When does the tail 1/r⁸ + 4/r¹² outside a hard core first bind in the d wave? Pointwise and averaged bounds

Take H = −∇² − g v(r) (ħ = 1, mass ½) in the continuum in three dimensions, with v(r) = 1/r⁸ + 4/r¹² outside a hard core at r = 1, where the wavefunction vanishes. Bound states with ℓ = 2 appear at g = g₁, g₂, …. Write the radial function at zero energy as f/r³, and bound g₁ by iterating from f₀ = 1 − 1/r². Compare the start 1 − 1/r⁴, and the case of ℓ = 3.

Bounds are rounded outwards (lower ones down, upper ones up), and Temple's parameter ρ is rounded down. Errors and gaps come from the printed numbers.

Let h = Gf be the bounded solution of −h″ + 4h′/r = v f with h(1) = 0. G has a positive kernel and eigenvalues 1/gⱼ, so g₁ lies between the extremes of f/Gf for any positive f (Collatz–Wielandt). Put fₙ₊₁ = Gfₙ.

v f₀ = 1/r⁸ − 1/r¹⁰ + 4/r¹² − 4/r¹⁴
f₁ = 18371/1458600 − 1/(66r⁶) + 1/(104r⁸) − 2/(75r¹⁰) + 1/(51r¹²)
f₀/f₁ has an interior minimum just above 38.6 at r ≈ 1.1, and has its maximum 1/(18371/1458600) = 1458600/18371 ≈ 79.397 at r = ∞. Then f₂, f₃ and f₄ are found in the same way, but not written out.

G is symmetric, so aᵢ₊ⱼ = ∫₁^∞ v fᵢ fⱼ dr/r⁴ depends only on i + j, and each aₖ/aₖ₊₁ is a Rayleigh quotient above g₁.
a₀ = 1/11 − 2/13 + 1/3 − 8/17 + 4/19 = 1432/138567 ≈ 0.01033435
a₁ ≈ 0.00025055789, a₀/a₁ ≈ 41.24536
a₂ ≈ 6.1143686×10⁻⁶, a₁/a₂ ≈ 40.97854
a₃ ≈ 1.4940257×10⁻⁷, a₂/a₃ ≈ 40.92546
a₄ ≈ 3.6516887×10⁻⁹, a₃/a₄ ≈ 40.91328

Temple's inequality needs a number ρ ≤ g₂. Here Tr G = ∫₁^∞ r v (1 − 1/r⁵) dr/5 = 23/550 ≈ 0.041818, so g₁ ≤ a₁/a₂ ≤ 40.98 gives g₂ ≥ 1/(23/550 − 1/40.98) ≥ 57.4. With ρ = 57.4, g₁ ≥ (ρaₖ₊₁ − aₖ)/(ρaₖ₊₂ − aₖ₊₁) if the numerator is positive, and k = 0 gives about 0.00404767/0.000100407. The row for fₙ gives the extremes of fₙ₋₁/fₙ, and then Temple's lower and Rayleigh's upper bound from the unrounded moments up to a₂ₙ, each pair with its relative gap.

iterate | least ratio | greatest | gap/g₁ | Temple | Rayleigh | gap/g₁
f₁ | 38.6 | 79.4 | 99.7% | 40.31 | 40.979 | 1.6%
f₂ | 40.21 | 43.8 | 8.8% | 40.883 | 40.9133 | 0.074%
f₃ | 40.65 | 41.43 | 1.9% | 40.9075 | 40.90950 | 0.0049%
f₄ | 40.829 | 41.03 | 0.49% | 40.90910 | 40.909239 | 0.00034%

A validated node count gives 40.9092191 < g₁ < 40.9092192, and g₂ ≈ 154.1. Measured from the middle of that interval, the last step divided the least ratio's error by 3.2 and Rayleigh's by 14. Knowing g₂ ≥ 154 would raise Temple's bound at f₂ to 40.90887, and cut its error from 0.064% to 0.00085%.

Starting instead from f₀ = 1 − 1/r⁴:
v f₀ = 1/r⁸ + 3/r¹² − 4/r¹⁶
f₁ = 2207/109725 − 1/(66r⁶) − 1/(50r¹⁰) + 2/(133r¹⁴)
f₀/f₁ has an interior minimum just above 39.8 at r ≈ 1.2, and has its maximum, from the slopes, 4/(84/1045) = 1045/21 ≈ 49.762 at r = 1. Then f₂ is found in the same way, but not written out.
a₀ = 1/11 + 2/15 − 7/19 + 4/23 = 2144/72105 ≈ 0.02973442
a₁ ≈ 0.00072590547, a₀/a₁ ≈ 40.96183
a₂ ≈ 0.000017741622, a₁/a₂ ≈ 40.91539
So a₁/a₂ gives g₁ ≤ 40.9154, an error of 0.015% instead of 0.17%, and f₁/f₂ lies between 40.76 and 41.61, a gap of 2.1% instead of 8.8%.

For ℓ = 3, the radial function is f/r⁴, −h″ + 6h′/r = v f with h(1) = 0, and aᵢ₊ⱼ = ∫₁^∞ v fᵢ fⱼ dr/r⁶. From f₀ = 1 − 1/r²:
v f₀ = 1/r⁸ − 1/r¹⁰ + 4/r¹² − 4/r¹⁴
f₁ = 1759/167960 − 1/(78r⁶) + 1/(120r⁸) − 2/(85r¹⁰) + 1/(57r¹²)
f₀/f₁ has an interior minimum just above 47.4 at r ≈ 1.1, and has its maximum 1/(1759/167960) = 167960/1759 ≈ 95.486 at r = ∞. Then f₂ is found in the same way, but not written out.
a₀ = 1/13 − 2/15 + 5/17 − 8/19 + 4/21 = 1048/146965 ≈ 0.007130950
a₁ ≈ 0.00014329217, a₀/a₁ ≈ 49.76510
a₂ ≈ 2.8899952×10⁻⁶, a₁/a₂ ≈ 49.58215
a₃ ≈ 5.8327349×10⁻⁸, a₂/a₃ ≈ 49.54786
a₄ ≈ 1.1773721×10⁻⁹, a₃/a₄ ≈ 49.54028
Tr G² ≈ 0.00045369 and g₁ ≤ a₁/a₂ ≤ 49.59 allow ρ = 145. Temple's quotient at f₂ is about (5.567470×10⁻⁶)/(1.123916×10⁻⁷), so the moments give 49.5363 ≤ g₁ ≤ 49.5403, while f₁/f₂ lies between 49.06 and 52.9. These gaps are 0.0081% and 7.8% of the node count's g₁ ≈ 49.54.